Density-matrix bounds for H₂S⁺ as H1–S–H2 bends, (5e, 5o)

The model geometry is C2v, with these bond lengths in Å: each S–H 1.37. Angle: H1–S–H2 93°. From there the angle H1–S–H2 is set to θ = 75°, 90°, 105°, 120°, 135°, 150°, 165° and 180°. At each point H is the Coulomb Hamiltonian of 5 electrons in the 5 natural orbitals of a ²B₁ CASSCF/cc-pVDZ solution, with 6 inner orbitals (4 a₁, 1 b₁, 1 b₂) kept full. This finite model is defined by its integrals in double precision, and its lower bounds say nothing about the continuum.

Orbitals at 90° (C2v labels; main atomic weights):
1 (a₁): σ(S–H); S 3p 59%, H 1s 35%
2 (b₂): σ(S–H); S 3p 56%, H 1s 41%
3 (b₁): S 3pπ
4 (b₂): σ*(S–H); H 1s 56%, S 3p 41%
5 (a₁): σ*(S–H); H 1s 55%, S 3p 26%

E(θ) is H's lowest doublet eigenvalue, in millihartree (mEh) from −398.350 hartree. The correlation energy will mean its depth below Φ, the high-spin determinant of these orbitals with most weight in that state. How do the lower bounds hold up along this path, and what do they prove about its shape?

Energy bounds are rounded outwards (lower ones down, upper ones up). The gaps and percentages that follow come from the printed numbers, and are rounded up where marked ≤.

⟨H⟩ is linear in the one- and two-electron density matrices (the moments), so its minimum under conditions that every state obeys is a lower bound, here certified in interval arithmetic. The minimizing moments are called the optimum. With annihilators a, occupations n = a†a and their total N, ⟨B†B⟩ ≥ 0 for any linear combination B of monomials aa (D), a†a† (Q) or a†a (G). For aaa (T1) or a†aa (T2), the three-electron terms cancel in ⟨B†B + BB†⟩ ≥ 0. With S_z = S = 1/2, the sum rules are ⟨X(N↑ − 3)⟩ = ⟨X(N↓ − 2)⟩ = ⟨XS₊⟩ = 0 for X = 1 or a†a.

Full CI gives the trial state Ψ (²B₁), which is numerically exact, so the gaps below are the lower bounds' own slack.
θ | natural occupations | weight of Φ | correlation energy | E ≤
75° | 1.98 1.97 1.00 0.04 0.02 | 0.97 | 38.4 | −26.585
90° | 1.98 1.97 1.00 0.03 0.02 | 0.97 | 36.2 | −35.996
105° | 1.98 1.97 1.00 0.03 0.02 | 0.97 | 35.6 | −33.391
120° | 1.97 1.97 1.00 0.03 0.02 | 0.97 | 36.5 | −19.842
135° | 1.97 1.97 1.00 0.04 0.02 | 0.97 | 38.5 | 2.764
150° | 1.97 1.97 1.00 0.05 0.02 | 0.96 | 40.7 | 31.228
165° | 1.97 1.96 1.00 0.05 0.01 | 0.96 | 41.3 | 59.401
180° | 1.98 1.96 1.00 0.05 0.01 | 0.97 | 39.0 | 73.916

Lower bounds, with each gap as a share of the correlation energy:
θ | DQ | DQG | DQG+T1 | DQG+T1+T2
75° | −63.3 (96%) | −27.651 (2.8%) | −26.636 (0.13%) | −26.587 (≤ 0.0053%)
90° | −59.9 (66%) | −37.141 (3.2%) | −36.021 (0.069%) | −35.998 (≤ 0.0056%)
105° | −51.35 (50%) | −34.440 (2.9%) | −33.413 (0.062%) | −33.393 (≤ 0.0057%)
120° | −35.90 (44%) | −20.701 (2.4%) | −19.866 (0.066%) | −19.843 (≤ 0.0028%)
135° | −14.51 (45%) | 2.014 (1.9%) | 2.735 (0.075%) | 2.763 (≤ 0.0026%)
150° | 9.5 (53%) | 30.385 (2.1%) | 31.187 (0.10%) | 31.227 (≤ 0.0025%)
165° | 31.4 (68%) | 58.012 (3.4%) | 59.345 (0.14%) | 59.400 (≤ 0.0025%)
180° | 49.5 (63%) | 72.320 (4.1%) | 73.860 (0.14%) | 73.914 (≤ 0.0052%)
mean seconds | 0.02 | 0.04 | 0.08 | 0.3

Next is the DQG optimum, uncertified. An eigenvalue is the least value of a condition's mean square over B with coefficients of norm 1 (– if above −10⁻⁵).
θ | DQG gap | largest difference from Ψ's occupations | T1 eigenvalue | T2 eigenvalue | gap closed by T1
75° | 1.066 | 0.0025 | −0.0017 | −0.0029 | 95%
90° | 1.145 | 0.0018 | −0.0019 | −0.0031 | 98%
105° | 1.049 | 0.0024 | −0.0019 | −0.0030 | 98%
120° | 0.859 | 0.0023 | −0.0017 | −0.0028 | 97%
135° | 0.750 | 0.0020 | −0.0015 | −0.0021 | 96%
150° | 0.843 | 0.0018 | −0.0013 | −0.0024 | 95%
165° | 1.389 | 0.0019 | −0.0027 | −0.0047 | 96%
180° | 1.596 | 0.0020 | −0.0042 | −0.0066 | 96%

At 90°, Ψ has the leading weights |22100⟩ 0.972, |11111⟩ 0.010, |20120⟩ 0.0065 (digits are occupations of that point's natural orbitals, in order). The DQG optimum violates T1, for example on orbitals 1, 2 [σ(S–H)] and 5 [σ*(S–H)]. Take B₁ = a₅↑a₂↓a₂↑ and B₂ = a₅↑a₁↓a₁↑ (braces are anticommutators).
rounded mean of | Ψ | DQG
{B₁†, B₁} = n₂↑n₂↓n₅↑ + (1−n₂↑)(1−n₂↓)(1−n₅↑) = 1 − n₂↑ − n₂↓ − n₅↑ + n₂↑n₂↓ + n₂↑n₅↑ + n₂↓n₅↑ | 0.0117 | 0.0126
{B₂†, B₂} = n₁↑n₁↓n₅↑ + (1−n₁↑)(1−n₁↓)(1−n₅↑) | 0.0036 | 0.0026
{B₁†, B₂} = [n₅↑ + (1−n₅↑)]a†₂↑a†₂↓a₁↓a₁↑ = a†₂↑a†₂↓a₁↓a₁↑ | 0.0059 | 0.0072
In the last column the cross term's size exceeds the Cauchy–Schwarz limit √(0.0126×0.0026) = 0.0057. For B = B₁ − 2B₂, ⟨B†B + BB†⟩ = 0.0126 + 4×0.0026 − 4×0.0072 = −0.0058, against 0.0025 in Ψ. Alone, this 2×2 block gives E ≥ −37.080, closing 5.3% of the gap.

That optimum also violates T2, for example on orbitals 1, 2 [σ(S–H)] and 4, 5 [σ*(S–H)]. Take B₁ = a†₄↓a₅↑a₂↓ and B₂ = a†₅↓a₅↑a₁↓.
rounded mean of | Ψ | DQG
{B₁†, B₁} = n₂↓(1−n₄↓)n₅↑ + (1−n₂↓)n₄↓(1−n₅↑) = n₄↓ − n₂↓n₄↓ + n₂↓n₅↑ − n₄↓n₅↑ | 0.0121 | 0.0128
{B₂†, B₂} = n₁↓n₅↑(1−n₅↓) + (1−n₁↓)(1−n₅↑)n₅↓ | 0.0063 | 0.0039
{B₁†, B₂} = −[n₅↑ + (1−n₅↑)]a†₂↓a†₅↓a₄↓a₁↓ = −a†₂↓a†₅↓a₄↓a₁↓ | 0.0078 | 0.0079
In the last column the cross term's size exceeds the Cauchy–Schwarz limit √(0.0128×0.0039) = 0.0071. For B = B₁ − 2B₂, ⟨B†B + BB†⟩ = 0.0128 + 4×0.0039 − 4×0.0079 = −0.0032, against 0.0061 in Ψ. Alone, this 2×2 block gives E ≥ −37.131, closing 0.9% of the gap.

At 180°, where the DQG gap is largest in mEh, Ψ has the leading weights |22100⟩ 0.966, |20120⟩ 0.015, |12110⟩ 0.0085. The DQG optimum violates T2, for example on orbitals 1 [mainly s], 2 [σ(S–H)], 3 [S 3pπ] and 4 [σ*(S–H)]. Take B₁ = a†₂↑a₄↑a₃↓, B₂ = a†₂↑a₃↑a₁↓ and B₃ = a†₄↓a₃↓a₂↓, with {B₂†, B₃} = 0.
rounded mean of | Ψ | DQG
{B₁†, B₁} = (1−n₂↑)n₃↓n₄↑ + n₂↑(1−n₃↓)(1−n₄↑) = n₂↑ − n₂↑n₃↓ − n₂↑n₄↑ + n₃↓n₄↑ | 0.9692 | 0.9710
{B₂†, B₂} = n₁↓(1−n₂↑)n₃↑ + (1−n₁↓)n₂↑(1−n₃↑) | 0.0228 | 0.0213
{B₃†, B₃} = n₂↓n₃↓(1−n₄↓) + (1−n₂↓)(1−n₃↓)n₄↓ | 0.0216 | 0.0167
{B₁†, B₂} = [(1−n₂↑) + n₂↑]a†₃↓a†₄↑a₃↑a₁↓ = a†₃↓a†₄↑a₃↑a₁↓ | −0.0743 | −0.0804
{B₁†, B₃} = −[n₃↓ + (1−n₃↓)]a†₄↑a†₄↓a₂↓a₂↑ = −a†₄↑a†₄↓a₂↓a₂↑ | 0.1204 | 0.1206
For B = B₁ + 3B₂ − 5B₃, the last column gives ⟨B†B + BB†⟩ = 0.9710 + 9×0.0213 + 25×0.0167 − 6×0.0804 − 10×0.1206 = −0.1082, against 0.0646 in Ψ. Alone, this 3×3 block gives E ≥ 72.533, closing 13% of the gap.

That optimum also violates T1, for example on orbitals 1 [mainly s], 2 [σ(S–H)], 3 [S 3pπ] and 4 [σ*(S–H)]. Take B₁ = a₄↓a₄↑a₃↓, B₂ = a₃↓a₂↓a₂↑ and B₃ = a₄↓a₃↑a₁↓, with {B₂†, B₃} = 0.
rounded mean of | Ψ | DQG
{B₁†, B₁} = n₃↓n₄↑n₄↓ + (1−n₃↓)(1−n₄↑)(1−n₄↓) = 1 − n₃↓ − n₄↑ − n₄↓ + n₃↓n₄↑ + n₃↓n₄↓ + n₄↑n₄↓ | 0.9686 | 0.9723
{B₂†, B₂} = n₂↑n₂↓n₃↓ + (1−n₂↑)(1−n₂↓)(1−n₃↓) | 0.0223 | 0.0191
{B₃†, B₃} = n₁↓n₃↑n₄↓ + (1−n₁↓)(1−n₃↑)(1−n₄↓) | 0.0212 | 0.0180
{B₁†, B₂} = [n₃↓ + (1−n₃↓)]a†₄↑a†₄↓a₂↓a₂↑ = a†₄↑a†₄↓a₂↓a₂↑ | −0.1204 | −0.1206
{B₁†, B₃} = [n₄↓ + (1−n₄↓)]a†₃↓a†₄↑a₃↑a₁↓ = a†₃↓a†₄↑a₃↑a₁↓ | −0.0743 | −0.0804
For B = B₁ + 5B₂ + 4B₃, the last column gives ⟨B†B + BB†⟩ = 0.9723 + 25×0.0191 + 16×0.0180 − 10×0.1206 − 8×0.0804 = −0.1114, against 0.0669 in Ψ. Alone, this 3×3 block gives E ≥ 72.464, closing 9.0% of the gap.

One point's lower bound and another's upper bound enclose E(180°) − E(90°), which the trial energies put at 109.912.
conditions | at least | at most | width over that
DQG | 72.320 − (−35.996) = 108.316 | 73.916 − (−37.141) = 111.057 | 2.5%
DQG+T1 | 73.860 − (−35.996) = 109.856 | 73.916 − (−36.021) = 109.937 | 0.074%
DQG+T1+T2 | 73.914 − (−35.996) = 109.91 | 73.916 − (−35.998) = 109.914 | 0.0036%
DQG proves that 90° is the lowest of these points in this orbital space, whereas DQ cannot rule out 75° or 105°.